Anticommuting sets for the Majorana–Hubbard model on an open ladder of three rungs

The γᵢ are Hermitian, with γᵢγⱼ + γⱼγᵢ = 2δᵢⱼ, and act on 8 states, of both fermion parities. A string is a Hermitian product such as iγ₁γ₂, and squares to 1. Enclose the lowest eigenvalue E₀ of
  H = iγ₁γ₂ − iγ₁γ₃ − iγ₂γ₄ + iγ₃γ₄ − iγ₃γ₅ − iγ₄γ₆ + iγ₅γ₆ − 2γ₁γ₂γ₃γ₄ − 2γ₃γ₄γ₅γ₆

Bounds are rounded outwards (lower ones down, upper ones up). Percentages come from the rounded numbers as printed.

Giving each term its own lowest eigenvalue, E₀ ≥ −11. These terms anticommute:
  iγ₁γ₂ with iγ₁γ₃, iγ₂γ₄
  iγ₁γ₃ with iγ₃γ₄, iγ₃γ₅, γ₃γ₄γ₅γ₆
  iγ₂γ₄ with iγ₃γ₄, iγ₄γ₆, γ₃γ₄γ₅γ₆
  iγ₃γ₄ with iγ₃γ₅, iγ₄γ₆
  iγ₃γ₅ with iγ₅γ₆, γ₁γ₂γ₃γ₄
  iγ₄γ₆ with iγ₅γ₆, γ₁γ₂γ₃γ₄
A sum Σ aP of mutually anticommuting strings squares to Σ a², so it is at least −√(Σ a²). Splitting the terms into such groups,
  −iγ₁γ₃ + iγ₃γ₄ − iγ₃γ₅ ≥ −√(1 + 1 + 1) = −√3
  −iγ₂γ₄ − 2γ₃γ₄γ₅γ₆ ≥ −√(1 + 4) = −√5
  −2γ₁γ₂γ₃γ₄ − iγ₄γ₆ ≥ −√(4 + 1) = −√5
  iγ₁γ₂ + iγ₅γ₆ ≥ −2 (term by term)
and E₀ ≥ −2 − √3 − 2√5 ≥ −8.2042.

Putting a = ⟨P⟩ gives Σ⟨P⟩² ≤ 1 on any such set. These inequalities can be added with weights, even where the sets overlap. The weighted sets
  1 × {iγ₁γ₂, iγ₁γ₃}
  2 × {iγ₃γ₅, γ₁γ₂γ₃γ₄}
  1 × {iγ₂γ₄, iγ₃γ₄, iγ₄γ₆}
  1 × {iγ₄γ₆, iγ₅γ₆}
  1 × {iγ₁γ₃, γ₃γ₄γ₅γ₆}
  1 × {iγ₂γ₄, γ₃γ₄γ₅γ₆}
add up to ⟨iγ₁γ₂⟩² + 2⟨iγ₁γ₃⟩² + 2⟨iγ₂γ₄⟩² + ⟨iγ₃γ₄⟩² + 2⟨iγ₃γ₅⟩² + 2⟨iγ₄γ₆⟩² + ⟨iγ₅γ₆⟩² + 2⟨γ₁γ₂γ₃γ₄⟩² + 2⟨γ₃γ₄γ₅γ₆⟩² ≤ 7. By Cauchy–Schwarz, with each squared coupling divided by its coefficient in that sum,
  ⟨H⟩² ≤ 7·(1 + 1/2 + 1/2 + 1 + 1/2 + 1/2 + 1 + 4/2 + 4/2) = 63,
so E₀ ≥ −3√7 ≥ −7.9373.

For an upper bound, start from the state with iγ₁γ₃ = iγ₂γ₄ = 1, iγ₅γ₆ = −1. With c = cos θ and s = sin θ, U = exp(iθG/2) has U†PU = cP + i·sPG if P anticommutes with G. Apply U in turn for
  G = iγ₁γ₄, c₁ = 21/29, s₁ = −20/29
  G = iγ₃γ₆, c₂ = 15/17, s₂ = −8/17
  G = iγ₂γ₆, c₃ = 40/41, s₃ = −9/41
Only products of the fixed strings have nonzero means in the starting state, so ⟨iγ₁γ₂⟩ = s₁c₃ − c₁s₂s₃ = −15112/20213, ⟨iγ₁γ₃⟩ = c₁c₂ = 315/493, ⟨iγ₂γ₄⟩ = c₁c₃ + s₁s₂s₃ = 12840/20213, ⟨iγ₃γ₄⟩ = −s₁c₂ = 300/493, ⟨iγ₃γ₅⟩ = −s₂ = 8/17, ⟨iγ₄γ₆⟩ = s₁s₂c₃ − c₁s₃ = 9613/20213, ⟨iγ₅γ₆⟩ = −c₂c₃ = −600/697, ⟨γ₁γ₂γ₃γ₄⟩ = c₂c₃ = 600/697, ⟨γ₃γ₄γ₅γ₆⟩ = −s₁c₃ + c₁s₂s₃ = 15112/20213. This gives ⟨H⟩ = −15112/20213 − 315/493 − 12840/20213 + 300/493 − 8/17 − 9613/20213 − 600/697 − 2·(600/697) − 2·(15112/20213) ≤ −6.4372.

Hence −7.9373 ≤ E₀ ≤ −6.4372, a gap of 23% of the trial energy's depth below the spectrum's mean (at 0). Numerically (uncertified) E₀ ≈ −6.4641, so the lower bound has 98% of the slack. In the numerical ground state the sets have Σ⟨P⟩² ≈ 0.96, 0.96, 1.00, 0.96, 0.96, 0.96. Equality in the bound would need, among other things, ⟨iγ₃γ₄⟩ ≈ −0.88, ⟨γ₁γ₂γ₃γ₄⟩ ≈ 0.88 and ⟨γ₃γ₄γ₅γ₆⟩ ≈ 0.88, where that state has 0.58, 0.79 and 0.79.